The transverse-field Ising model on a 9-site fragment of the square lattice, at Γ = 0.5

With Pauli matrices on 9 sites, H = C − Γ Σ Xᵢ and C = Σ J ZᵢZⱼ over 10 bonds:
J = −1 on 1–3, 2–3, 3–4, 3–5, 4–6, 5–6, 6–7, 6–8, 7–9, 8–9
Bound the lowest energy E₀.

Bounds are rounded outwards (lower ones down, upper ones up), and the values g(b) are rounded down before they are summed. Errors come from the printed bounds.

C is least, −10, in 2 configurations, such as all up. So −10 − 9×0.5 = −14.5 ≤ E₀ ≤ −10. Give each site half of its bonds' energy, of size at most ½Σ|J|. Xᵢ anticommutes with that, so E₀ ≥ −2×√(0.5² + 0.5²) − 5×√(0.5² + 1²) − 2×√(0.5² + 2²) ≥ −11.128.

No off-diagonal element is positive, so E₀ ≥ min Hψ/ψ over configurations, for any ψ > 0 (Barta). Take ψ = r^(C/2) with r = 0.55. If flipping site i raises C by 2bᵢ, then Hψ/ψ = Σ g(bᵢ) with g(b) = −b/2 − 0.5×0.55ᵇ, which is at least −2.046 at b = 4, −1.152 at 2, −0.775 at 1, −0.5 at 0, −0.41 at −1, −0.653 at −2, −3.465 at −4. The worst configuration at each value of C:
C | configurations | down spins of the worst | Hψ/ψ
−10 | 2 | {} | 2g(4) + 5g(2) + 2g(1) ≥ −11.402
−8 | 4 | {1} | g(4) + 6g(2) + g(1) + g(−1) ≥ −10.143
−6 | 26 | {1…8} | 2g(4) + 2g(2) + 2g(1) + 2g(0) + g(−2) ≥ −9.599
−4 | 48 | {1,3} | g(4) + 3g(2) + g(1) + 2g(0) + g(−1) + g(−2) ≥ −8.34
−2 | 100 | {3} | g(4) + 3g(2) + 2g(0) + 2g(−1) + g(−4) ≥ −10.787
0 | 152 | {1,6} | 2g(2) + g(1) + 4g(0) + g(−1) + g(−4) ≥ −8.954
2 | 100 | {1…5,7,8} | g(4) + 2g(1) + 2g(0) + 3g(−2) + g(−4) ≥ −10.02
4 | 48 | {1,3,6} | g(2) + g(1) + 2g(0) + g(−1) + 3g(−2) + g(−4) ≥ −8.761
6 | 26 | {3,6} | g(2) + 2g(0) + 2g(−1) + 2g(−2) + 2g(−4) ≥ −11.208
8 | 4 | {1,4,5,7,8} | g(1) + g(−1) + 6g(−2) + g(−4) ≥ −8.568
10 | 2 | {1,2,4,5,7,8} | 2g(−1) + 5g(−2) + 2g(−4) ≥ −11.015
So Barta's bound is E₀ ≥ −11.402.

The eigenvector certifies −10.61542 ≤ E₀ ≤ −10.61541. It has mean X ≈ 0.27, and weight ≈ 0.82 on the 2 minima of C. Optimized Barta and Rayleigh bounds, with sizes counted after symmetry, and errors from that upper end relative to the 0.61541 that it gains below −10:
  log ψ ∝ C (1 parameter): −11.390 (126%) and −10.424 (31%)
  a weight per bond (5 parameters): −11.251 (103%) and −10.452 (27%)
  + ZᵢZⱼ at distance 2 (12 parameters, 0.1 s): −10.681 (11%) and −10.558 (9.3%)
  + all ZᵢZⱼ (18 parameters): −10.658 (6.9%) and −10.592 (3.8%)
  + any function of each bᵢ (22 parameters, 0.1 s): −10.632 (2.7%) and −10.6062 (1.5%)
Minimizing ⟨H⟩ subject only to ⟨O†O⟩ ≥ 0 needs no enumeration. It gives −10.714 (16%; 60 moments) with O spanned by 1 and single Paulis, −10.714 (16%; 93 moments) with bond ZZ too and −10.6184 (0.49%; 353 moments, 0.3 s) with all bond strings.

The two simple lower bounds at other fields, each retuned:
Γ | anticommutation ≥ | r | Barta ≥ | E₀ ≤
0.25 | −10.31 | 0.45 | −10.50 | −10.15
1 | −13.78 | 0.671 | −14.00 | −12.42
3 | −29.11 | 0.8516 | −29.15 | −27.87
10 | −90.68 | 0.9514 | −90.68 | −90.25